Deep tunnelling of CD₃ in methyl acrylate

The CD₃ group of methyl acrylate (SMILES C=CC(=O)OC), with the dihedrals O(terminal)–C–C–C near 0° and O–C–O–C near 0°, turns about its C–O bond. In cm⁻¹, on 2π-periodic functions,

H = −2.91 d²/dφ² + V, V = 429(1 − cos 3φ)/2 + 17(1 − cos 6φ)/2.

V was fitted to MP2/def2-TZVP energies along a relaxed scan, and F = 2.91 comes from the reduced moment of inertia; the rounded numbers define H.

The ground state, of energy E₀, has period 2π/3. The lowest level whose state gains a phase exp(2πi/3) over that angle lies higher by δ. Bound δ without subtracting two energies. All claims are about this model, not about experiment.

Bounds on E₀, δ and the integrals M and R are rounded outwards (lower ones down, upper ones up), but the tabulated q± and ψ± to the nearest. Ratios, percentages and bounds on δ come from the printed numbers.

Put θ = 3φ, let ψ be the ground state, and write M = ∫ψ² dθ and R = ∫ψ⁻² dθ over one period. Write the other state as fψ, with f(θ + 2π) = exp(2πi/3)f(θ). Then δ = min 26.19∫ψ²|f′|²/∫ψ²|f|². Over any period f changes by √3|f|, so by Cauchy–Schwarz 3|f|² ≤ R∫ψ²|f′|², and δ ≥ 78.57/(MR). Since 4·17 < 429, V rises all the way from θ = 0 to π, and ψ falls. Now try f = 1 + (exp(2πi/3) − 1)t, with t(θ) = R⁻¹∫₀^θ ψ⁻². It has |f|² = 1 − 3t(1 − t), and ψ²t ≤ θ/R up to π, so ∫ψ²|f|² ≥ M − 3π²/R and δ ≤ 78.57/(MR − 3π²).

A rough E₀ is enough. With c = cos θ, exp(2.03c) has local energy 123.5736 − 161.3343c + 90.92637c² ≥ 52, which is Barta's lower bound. The state cos^8(θ/2) has ⟨c⟩ = 8/9 and energy 26.19·8²/60 + 429/18 + 17·17/(9·10) ≈ 27.94 + 23.83 + 3.21. So 52 ≤ E₀ ≤ 55.

Start at the barrier top with ψ = 1, ψ′ = 0, and follow ψ″ = qψ, q = (V − E₀)/26.19, into the well. By Sturm's comparison a larger q makes ψ larger. On 6 steps of 30°, use q₊ = (max V − 52)/26.19 or q₋ = (min V − 55)/26.19, with values of ψ± at each step's end:

θ | V | q₋ | q₊ | ψ₋ | ψ₊
180° to 150° | 429.0 to 404.5 | 13.35 | 14.39 | 3.46 | 3.71
150° to 120° | 404.5 to 334.5 | 10.67 | 13.46 | 19.8 | 25.3
120° to 90° | 334.5 to 231.5 | 6.739 | 10.79 | 86.5 | 149
90° to 60° | 231.5 to 120.0 | 2.482 | 6.854 | 251 | 659
60° to 30° | 120.0 to 33.0 | −0.8405 | 2.596 | 442 | 1940
30° to 0° | 33.0 to 0.0 | −2.100 | −0.7259 | held | 3480

The first entries are cosh(3.653π/6) and cosh(3.794π/6). ψ₋ is held constant from the step on which it would turn down, since the true ψ keeps rising. Integrating exactly, M ≤ 2∫ψ₊² ≤ 1.01×10⁷ and R ≤ 2∫ψ₋⁻² ≤ 0.549, which already proves δ ≥ 1.41×10⁻⁵ cm⁻¹. The table refines the steps, and its starred rows use 54.706 ≤ E₀ ≤ 54.707, from 11 plane waves and a Schur complement.

steps | M | R | δ | upper/lower | time
6 | [370000, 1.01×10⁷] | [0.527, 0.549] | [1.41×10⁻⁵, 0.000404] | 29 | 1 ms
20 | [1300000, 3750000] | [0.5284, 0.5337] | [3.92×10⁻⁵, 0.000115] | 2.9 | 2 ms
100 | [1910000, 2610000] | [0.5291, 0.5319] | [5.65×10⁻⁵, 7.78×10⁻⁵] | 1.38 | 7 ms
500 | [2060000, 2420000] | [0.5293, 0.5317] | [6.10×10⁻⁵, 7.21×10⁻⁵] | 1.18 | 40 ms
2500 | [2100000, 2390000] | [0.5294, 0.5316] | [6.18×10⁻⁵, 7.07×10⁻⁵] | 1.14 | 200 ms
2500* | [2124000, 2142000] | [0.531356, 0.531380] | [6.902×10⁻⁵, 6.962×10⁻⁵] | 1.0087 | 200 ms
20000* | [2131900, 2134100] | [0.5313661, 0.5313697] | [6.9285×10⁻⁵, 6.9360×10⁻⁵] | 1.0011 | 1.4 s

At 2500 steps the rough E₀ accounts for 93% of ln(upper/lower). In the end E₀ is known to 0.001 cm⁻¹ and δ to 7.5×10⁻⁸, or 0.11% of itself; subtraction would need both levels to 10 digits (uncertified, it gives 6.9321×10⁻⁵). Half a tunnelling period of the CD₃ group in methyl acrylate is about 2.4×10⁻⁷ s. Mathieu's deep-well formula 157.14·√(2/π)·s^(3/4)·exp(−4√s), with s = 429/26.19 ≈ 16.3803 and the term 17(1 − cos 6φ)/2 ignored, gives 9.51×10⁻⁵, or 1.37 times the lower bound.

Gaps and ratios use the printed bounds unless stated. Intermediate decimals and uncertified values are each rounded from full precision. The final bounds are the row with 20000 steps, and the worked staircase is the first row.